Ground state of 21 particles with the inverse-cube repulsion 1/r³ on a ring torus

21 identical classical particles lie on the torus (ρ − 1.5)² + z² = 1 (ρ is the distance from the z axis). Each of the 210 pairs adds v = 1/r³, with r the straight-line distance. Enclose the lowest energy E₀ over all configurations.

Bounds are rounded outwards (lower ones down, upper ones up). Gaps come from the printed bounds.

The tangent in r² at r = 3.62 gives v ≥ 0.0527 − 0.002413r² (rounded outwards). All points lie in a ball of squared radius 6.25, so Σ_pairs r² ≤ 2756.25, and E₀ ≥ 4.4. A regular 21-gon at ρ = 2.5 has the distances 0.745, 1.474, 2.169, 2.817, 3.401, 3.909, 4.33, 4.654, 4.875, 4.986. Unrounded, they give v = 2.42, 0.312, 0.0979, 0.0448, 0.0254, 0.0167, 0.0123, 0.00992, 0.00863, 0.00807, so E₀ ≤ 62.1.

The best of 600 numerical descents (point group Cs), with its particles grouped by place on the meridian, and with distances and energies from the unrounded positions:
particles | ρ | z | azimuths φ (°) | nearest r | Σv within
5 | 1.34 to 1.74 | 0.97 to 1 | 42 113 173 244 323 | 1.52 to 1.59 | 1.04
10 | 2.36 to 2.5 | −0.46 to 0.52 | 0 39 76 107 143 179 211 247 286 323 | 1.43 to 1.58 | 3.05
2 | 2.043 | −0.84 | 9 278 | 1.431 | 0.04
3 | 1.34 to 1.67 | −0.986 | 66 143 220 | 1.576 | 0.32
1 | 1.001 | −0.867 | 323 | 1.52 | 0
Pairs between rows add 4.73 (1 with 2), 0.47 (1 with 3), 0.83 (1 with 4), 0.34 (1 with 5), 1.85 (2 with 3), 2.75 (2 with 4), 0.71 (2 with 5), 0.44 (3 with 4), 0.57 (3 with 5), 0.28 (4 with 5). The total, verified and rounded up, gives E₀ ≤ 17.42.

Let K(x, x′) = Σ_m K_m(s, s′) cos m(φ − φ′), s being the place on the meridian. If each K_m is a positive semidefinite form in a few functions of s, then Σ_ij K, with i = j included, is a sum of squares. Subtracting it and sharing the one-body terms among the pairs gives E₀ ≥ 210 min [v − 2K(x, x′) + W(x) + W(x′)] with W = −K(x, x)/20. With functions adapted to the trial configuration above, a semidefinite program picks K at sampled positions, and the minimum is then bounded rigorously on small cells that cover all positions. Its dual, the relaxed optimum, is a pair distribution that no configuration need have. The table gives its (uncertified) particle count and mean z in zones cut midway between the rows above, omitting zones with under 0.01 and merging neighbours whose means nearly coincide. Gaps are relative to 21a|v′(a)| = 16.9, with a = 1.55 the median nearest distance.
functions for m = 0, 1, … | relaxed optimum | lower bound | gap | seconds
4 2 1 1 | 4.09 at 0.94, 12.35 at 0.04, 4.51 at −0.94, 0.05 at −0.78 | 11.24 | 37% | 4.4
6 3 3 2 1 | 2.67 at 0.95, 15.46 at 0.01, 0.81 at −0.83, 2.06 at −0.97 | 14.30 | 18% | 4.9
8 5 5 4 3 2 1 1 | 4.81 at 0.94, 10.4 at 0.06, 1.5 at −0.78, 3.5 at −0.97, 0.79 at −0.74 | 16.91 | 3.0% | 6.0
10 9 7 7 5 5 4 3 2 1 1 | 5.31 at 0.95, 9.8 at 0.04, 1.6 at −0.81, 3.94 at −0.99, 0.35 at −0.86 | 17.27 | 0.89% | 8.5
13 12 11 10 9 7 7 6 5 4 3 3 2 1 1 | 5.14 at 0.97, 10.31 at 0.03, 0.99 at −0.81, 4.49 at −0.98, 0.07 at −0.9 | 17.30 | 0.71% | 16

Of the best kernel's gap of 0.12 (with shares from unrounded values), 34% is the trial's Σ_ij K, led by m = 1 (5%), m = 2 (5%), m = 3 (5%) and m = 9 (4%). Passing from sampled positions to whole cells loses 19%, and the rest is pairs above the minimum.

In all, 17.30 ≤ E₀ ≤ 17.42, a gap of 0.71% against the tangent's 77%.